Checking a proposed bound for the Ising model in a tilted field on a triangle

Each site has a spin ½ with Pauli matrices X, Y, Z, and a string is a product of these. A bound on the lowest eigenvalue E₀ is claimed by adding the numbered lines. Is the proof sound, and is the claim true?
  (a) H = −Z₁Z₂ − Z₁Z₃ − Z₂Z₃ − X₁ − X₂ − X₃ − Z₁ − Z₂ − Z₃
    (1) −X₁ − Z₁ ≥ −√2, as these anticommute
    (2) −X₂ − Z₂ ≥ −√2, as these anticommute
    (3) −Z₁Z₂ ≥ −1
    (4) −X₃ − Z₃ ≥ −√2, as these anticommute
    (5) −Z₁Z₃ ≥ −1
    (6) −Z₂Z₃ ≥ −1
    Claim: E₀ ≥ −3 − 3√2
  (b) H = −Z₁Z₂ − Z₁Z₃ − Z₂Z₃ − 3X₁ − 3X₂ − 3X₃ − 2Z₁ − 2Z₂ − 2Z₃
    (1) −Z₁Z₂ − 2Z₁ − 2Z₂ ≥ −3, as the strings commute, and their product keeps the three terms from all being negative
    (2) −3X₁ − Z₁Z₃ ≥ −√10, as these anticommute
    (3) −3X₂ − Z₂Z₃ ≥ −√10, as these anticommute
    (4) −3X₃ − 2Z₃ ≥ −√13, as these anticommute
    Claim: E₀ ≥ −3 − 2√10 − √13
  (c) H = −Z₁Z₂ + 2Z₁Z₃ + 3Z₂Z₃ − 2X₁ − X₂ − X₃ − Z₁ − 2Z₂ − 2Z₃
    (1) 2Z₁Z₃ − Z₁ − 2Z₃ ≥ −3, as one term is frustrated
    (2) −2X₁ − Z₁Z₂ ≥ −√5, as these anticommute
    (3) −X₂ − 2Z₂ ≥ −√5, as these anticommute
    (4) −X₃ + 3Z₂Z₃ ≥ −√10, as these anticommute
    Claim: E₀ ≥ −3 − 2√5 − √10

Proved bounds are rounded outwards (lower ones down, upper ones up). Percentages come from the rounded numbers as printed.

(a) Line by line:
(1) (−X₁ − Z₁)² = 2, so the minimum is −√2.
(2) (−X₂ − Z₂)² = 2, so the minimum is −√2.
(3) (−Z₁Z₂)² = 1, so the minimum is −1.
(4) (−X₃ − Z₃)² = 2, so the minimum is −√2.
(5) (−Z₁Z₃)² = 1, so the minimum is −1.
(6) (−Z₂Z₃)² = 1, so the minimum is −1.
The left sides add up to H. So the proof is sound, and E₀ ≥ −3 − 3√2 ≥ −7.2427.

For an upper bound, take these blocks side by side (unnormalized, with Z = 1 on ↑):
  6|↑⟩ + |↓⟩ on site 1, with ⟨X₁⟩ = 12/37, ⟨Z₁⟩ = 35/37
  6|↑⟩ + |↓⟩ on site 2, with ⟨X₂⟩ = 12/37, ⟨Z₂⟩ = 35/37
  6|↑⟩ + |↓⟩ on site 3, with ⟨X₃⟩ = 12/37, ⟨Z₃⟩ = 35/37
A term's mean is the product of its parts' means in the blocks. This gives ⟨H⟩ = −(35/37)·(35/37) − (35/37)·(35/37) − (35/37)·(35/37) − 12/37 − 12/37 − 12/37 − 35/37 − 35/37 − 35/37 = −8892/1369 ≤ −6.4952.

Hence −7.2427 ≤ E₀ ≤ −6.4952, a gap of 12% of the trial energy's depth below the spectrum's mean (at 0). Numerically (uncertified) E₀ ≈ −6.4998, so the lower bound has over 99% of the slack.

(b) Line by line:
(1) (−Z₁Z₂)(−Z₁) = Z₂, so when the first two terms are negative the third is negative too. The least value is −5, not −3.
(2) (−3X₁ − Z₁Z₃)² = 10, so the minimum is −√10.
(3) (−3X₂ − Z₂Z₃)² = 10, so the minimum is −√10.
(4) (−3X₃ − 2Z₃)² = 13, so the minimum is −√13.
The left sides add up to H. With line (1) corrected, the argument proves only E₀ ≥ −5 − √10 − √10 − √13 = −5 − 2√10 − √13 ≥ −14.9302, against the claimed −3 − 2√10 − √13 ≈ −12.9301.

For an upper bound, take these blocks side by side:
  6|↑↑⟩ + 2|↑↓⟩ + 2|↓↑⟩ + |↓↓⟩ on sites 1 and 3, with ⟨X₁⟩ = ⟨X₃⟩ = 28/45, ⟨Z₁⟩ = ⟨Z₃⟩ = 7/9, ⟨Z₁Z₃⟩ = 29/45
  3|↑⟩ + |↓⟩ on site 2, with ⟨X₂⟩ = 3/5, ⟨Z₂⟩ = 4/5
This gives ⟨H⟩ = −(7/9)·(4/5) − 29/45 − (4/5)·(7/9) − 3·(28/45) − 3·(3/5) − 3·(28/45) − 2·(7/9) − 2·(4/5) − 2·(7/9) = −182/15 ≤ −12.1333. That does not contradict the claim.

On any set of mutually anticommuting strings P, Σ⟨P⟩² ≤ 1, because the operator Σ⟨P⟩P has the mean Σ⟨P⟩² and squares to that same number. These inequalities can be added with weights. The weighted sets
  2 × {X₁, Z₁}
  2 × {X₂, Z₂}
  1 × {Z₁Z₂, X₁}
  2 × {X₃, Z₃}
  1 × {Z₁Z₃, X₃}
  1 × {Z₂Z₃, X₂}
add up to ⟨Z₁Z₂⟩² + ⟨Z₁Z₃⟩² + ⟨Z₂Z₃⟩² + 3⟨X₁⟩² + 3⟨X₂⟩² + 3⟨X₃⟩² + 2⟨Z₁⟩² + 2⟨Z₂⟩² + 2⟨Z₃⟩² ≤ 9. By Cauchy–Schwarz, with each squared coupling divided by its coefficient in that sum,
  ⟨H⟩² ≤ 9·(1 + 1 + 1 + 9/3 + 9/3 + 9/3 + 4/2 + 4/2 + 4/2) = 162,
so E₀ ≥ −9√2 ≥ −12.7280. The claim is true, though its proof was not sound.

Hence −12.7280 ≤ E₀ ≤ −12.1333, a gap of 4.9% of the trial energy's depth below the spectrum's mean (at 0). Numerically E₀ ≈ −12.1792, so the lower bound has 92% of the slack.

(c) Line by line:
(1) (Z₁Z₃)(−Z₁) = −Z₃, so when the first two terms are negative the third is positive. The cheapest term to give up leaves −3.
(2) (−2X₁ − Z₁Z₂)² = 5, so the minimum is −√5.
(3) (−X₂ − 2Z₂)² = 5, so the minimum is −√5.
(4) (−X₃ + 3Z₂Z₃)² = 10, so the minimum is −√10.
The left sides add up to H. So the proof is sound, and E₀ ≥ −3 − 2√5 − √10 ≥ −10.6345.

For an upper bound, take these blocks side by side:
  4|↑⟩ + |↓⟩ on site 1, with ⟨X₁⟩ = 8/17, ⟨Z₁⟩ = 15/17
  7|↑⟩ + |↓⟩ on site 2, with ⟨X₂⟩ = 7/25, ⟨Z₂⟩ = 24/25
  |↑⟩ + 5|↓⟩ on site 3, with ⟨X₃⟩ = 5/13, ⟨Z₃⟩ = −12/13
This gives ⟨H⟩ = −(15/17)·(24/25) + 2·(15/17)·(−12/13) + 3·(24/25)·(−12/13) − 2·(8/17) − 7/25 − 5/13 − 15/17 − 2·(24/25) − 2·(−12/13) = −3271/425 ≤ −7.6964.

Hence −10.6345 ≤ E₀ ≤ −7.6964, a gap of 38% of the trial energy's depth below the spectrum's mean (at 0). Numerically E₀ ≈ −7.7666, so the lower bound has 98% of the slack.